Temple and Schur bounds for Fe₄ as a sulfide-bridged cubane

Sites 1, 3, 4 are Fe³⁺ (s = 5/2); site 2 is Fe²⁺ (s = 2). H = Σ J Sᵢ·Sⱼ over 6 bonds (model values, cm⁻¹):
J = 450 on 3–4
J = 400 on 1–3, 1–4
J = 120 on 1–2, 2–4
J = 100 on 2–3
Bound E(S), the lowest energy of total spin S, and find the ground state's spin.

Bounds are rounded outwards (lower ones down, upper ones up), and the squared elements w and the terms of Schur's sum are rounded up. Errors and differences come from the printed numbers.

With S(…) summing spins, H is H₀ = 450 S₃·S₄ + 400 S₁·S(3,4) + 120 S(1,3,4)·S₂ plus V = −20 S₂·S₃. If S(3,4) and S(1,3,4) have spins a and b, H₀ has Kambe's levels ε = 25 a(a+1) + 140 b(b+1) + 60 S(S+1) − 6047.5. Also −20 S₂·S₃ ≥ −20×2×(5/2) = −100.

By Weyl, a sector's nth level is at least its nth ε − 100; ρ is this bound for n = 2. Its first Kambe state has ⟨H⟩ = η ≥ E, where each bond of V adds J × projection factors × the dot product of the groups it joins. V's squared elements w to other states follow from 6j symbols, and only nonzero ones are listed. Temple gives E ≥ η − Σw/(ρ − η) if η < ρ. The Schur complement gives E ≥ L if L < ρ and Σ w/(ε − 100 − L) ≤ η − L.

S = 3/2, 17 multiplets: (a, b) = (2, 1/2) at ε = −5567.5, (3, 1/2) at −5417.5, (1, 3/2) at −5247.5, (2, 3/2) at −5147.5, …
  η = −5567.5 − 20×(−2/3)×(−3/2) = −5587.5, and ρ = −5517.5.
  To (3, 1/2) at −5417.5: w = 20²×27/4 = 2700
  To (1, 3/2) at −5247.5: w = 20²×24/5 = 1920
  To (2, 3/2) at −5147.5: w = 20²×7/4 = 700
  To (3, 3/2) at −4997.5: w = 20²×27/10 = 1080
  Temple: E ≥ −5587.5 − 6400/70 ≥ −5679.0, worse than Weyl's −5667.5.
  Schur: L = −5623.8 works, as 2700/106.3 + 1920/276.3 + 700/376.3 + 1080/526.3 ≤ 25.4 + 6.95 + 1.87 + 2.06 = 36.28 ≤ 36.3.

S = 1/2, 10 multiplets: (a, b) = (1, 3/2) at ε = −5427.5, (2, 3/2) at −5327.5, (3, 3/2) at −5177.5, (4, 3/2) at −4977.5, …
  η = −5427.5 − 20×(−1/5)×(−9/2) = −5445.5, and ρ = −5427.5.
  To (2, 3/2) at −5327.5: w = 20²×1512/125 = 4838.4
  To (0, 5/2) at −4777.5: w = 20²×7/6 < 466.7
  To (1, 5/2) at −4727.5: w = 20²×7/50 = 56
  To (2, 5/2) at −4627.5: w = 20²×224/375 < 239
  Temple: E ≥ −5445.5 − 5600.1/18 ≥ −5756.7, worse than Weyl's −5527.5.
  Schur: L = −5507.3 works, as 4838.4/79.8 + 466.7/629.8 + 56/679.8 + 239/779.8 ≤ 60.64 + 0.75 + 0.09 + 0.31 = 61.79 ≤ 61.8.

Diagonalization certifies −5608.1859 ≤ E(3/2) ≤ −5608.1858. Errors from that upper end, relative to η − E ≈ −5587.5 + 5608.1858 = 20.6858, with Schur and Ritz keeping the lowest Kambe states exactly:
  Weyl: ≥ −5667.5 (287%)
  Temple: ≥ −5679.0 (342%)
  1 state: ≥ −5623.8 (75%), ≤ −5587.5 (100%)
  2 states: ≥ −5611.0 (14%), ≤ −5599.6 (42%)
  3 states: ≥ −5608.73 (2.6%), ≤ −5604.9 (16%)
  5 states: ≥ −5608.223 (0.18%), ≤ −5608.00 (0.90%)
  9 states: ≥ −5608.1868 (<0.01%), ≤ −5608.175 (0.052%)
Second-order perturbation theory, −5587.5 − 2700/150 − 1920/320 − 700/420 − 1080/570 ≈ −5615.1, is too low by 33% of η − E.

For other spins Weyl gives E(5/2) ≥ −5367.5 from (2, 1/2), E(7/2) ≥ −4627.5 from (1, 3/2), E(9/2) ≥ −3437.5 from (0, 5/2), and no less for the rest. So S = 3/2 is lowest, by between −5507.3 + 5608.1858 = 100.8858 and −5445.5 + 5608.1859 = 162.6859 cm⁻¹.